35 particles with the Gaussian core exp(−4r²) in a periodic 2D cell

35 identical classical particles lie in a periodic cell of area 35, which is a 1 : √3 rectangle. They and their images interact by v(r) = exp(−4r²). Enclose e₀, the least value of the energy per particle e.

Bounds, including those on the frustration, are rounded outwards (lower ones down, upper ones up). Gaps come from the printed bounds.

The edges are 4.495, 7.786, and the wave exp(2πik·x) with indices (n₁ n₂) has k² = q/60.622, where q = 3n₁² + n₂². Take Ewald's split v = s + w with s = v and w = 0, as this Gaussian is narrow, and let a hat denote the Fourier transform. Then e = b + ½ Σ s(r) + ½ Σ m ŵ(k). The first sum is over a particle's partners and images, averaged over particles, and the second over k ≠ 0, with m = |Σ exp(2πik·x)|²/1225. The constant is b = [ŵ(0) − w(0)]/2 = 0. Both sums are nonnegative, so e₀ ≥ 0.

A Bravais lattice fits if its reciprocal basis has integer indices with determinant ±35. The best found are:
basis | q | first three r (partners) | ½ Σ s | e, at most
(2 −7) (5 0) | 61, 75 | 1.003 (2), 1.112 (2), 1.12 (2) | 0.031601 | 0.03161
(4 −3) (1 8) | 57, 67 | 0.97 (2), 1.051 (2), 1.284 (2) | 0.036704 | 0.03671
(1 7) (5 0) | 52, 75 | 0.926 (2), 1.112 (2), 1.265 (2) | 0.04114 | 0.0412
(3 −5) (4 5) | 52, 73 | 0.926 (2), 1.097 (2), 1.303 (2) | 0.04162 | 0.0417
None of 304 numerical descents beats the first.

Following Delsarte and Yudin, move a function g(x) = Σ g_k cos(2πk·x)/35 from the first sum to the second. Both stay nonnegative if g lies below s summed over images and g_k ≥ −ŵ(k), and the bound rises by [g₀ − g(0)]/2. Linear programs find g, and Taylor bounds on boxes prove the inequality. Gaps are relative to the 0.0316 between b and the upper bound. The relaxed (dual) optimum can give an unused wave an impossible m ≤ −0.002, and the first with k² < 5.5 is named.
q up to | waves | lower bound | gap | violated | seconds
19 | 36 | 0.0038 | 88% | m(2 3) = −0.81 | 0.3
39 | 74 | 0.02396 | 24% | m(3 4) = −0.70 | 0.4
67 | 124 | 0.02910 | 7.9% | m(5 0) = −0.085 | 0.4
133 | 246 | 0.02983 | 5.6% | m(5 8) = −0.071 | 1.2
201 | 372 | 0.03028 | 4.2% | m(8 4) = −0.12 | 1.1
304 | 558 | 0.03029 | 4.2% | m(9 8) = −0.013 | 1.4
So 0.03029 ≤ e₀ ≤ 0.03161.

Some waves of the best certificate, with m averaged over those related by symmetry (uncertified; 0 means zero within the solvers' tolerance):
indices | number | q | k | g_k | m, relaxed | m, trial
(0 1) | 2 | 1 | 0.128 | 0.259 | 0 | 0
(1 0) | 2 | 3 | 0.222 | 0.231 | 0 | 0
(0 2) | 2 | 4 | 0.257 | 0.218 | 0 | 0
(1 7) | 4 | 52 | 0.926 | 0.00323 | 0 | 0
(3 5) | 4 | 52 | 0.926 | 0.0027 | 0 | 0
(4 2) | 4 | 52 | 0.926 | 0.0020 | 0 | 0
(4 3) | 4 | 57 | 0.970 | 0.00068 | 0 | 0
(2 7) | 4 | 61 | 1.003 | 0 | 0.065 | 0.50
(3 6) | 4 | 63 | 1.019 | 0 | 0.11 | 0
(0 8) | 2 | 64 | 1.027 | 0 | 0.025 | 0
(4 4) | 4 | 64 | 1.027 | 0 | 0.26 | 0
(1 8) | 4 | 67 | 1.051 | 0 | 0.21 | 0
(4 5) | 4 | 73 | 1.097 | 0 | 0.27 | 0
(5 0) | 2 | 75 | 1.112 | 0 | 0.029 | 1
(2 8) | 4 | 76 | 1.120 | 0 | 0.10 | 0
(3 7) | 4 | 76 | 1.120 | 0 | 0.078 | 0.50
(5 1) | 4 | 76 | 1.120 | 0 | 0.22 | 0
(5 2) | 4 | 79 | 1.142 | 0 | 0.047 | 0
(0 9) | 2 | 81 | 1.156 | 0 | 0.27 | 0
(1 9) | 4 | 84 | 1.177 | 0.00048 | 0 | 0
(7 7) | 4 | 196 | 1.798 | 5.5×10⁻⁵ | 0 | 0.50
Over all waves, and from unrounded values, the trial's ½ Σ (ŵ + g_k) m is 9% of the gap, with 4% from (7 7), and its pairs' s − g is the rest.

The infinite triangular crystal has e = 0.02960. This cell provably frustrates it, by between 0.00069 and 0.0021 per particle.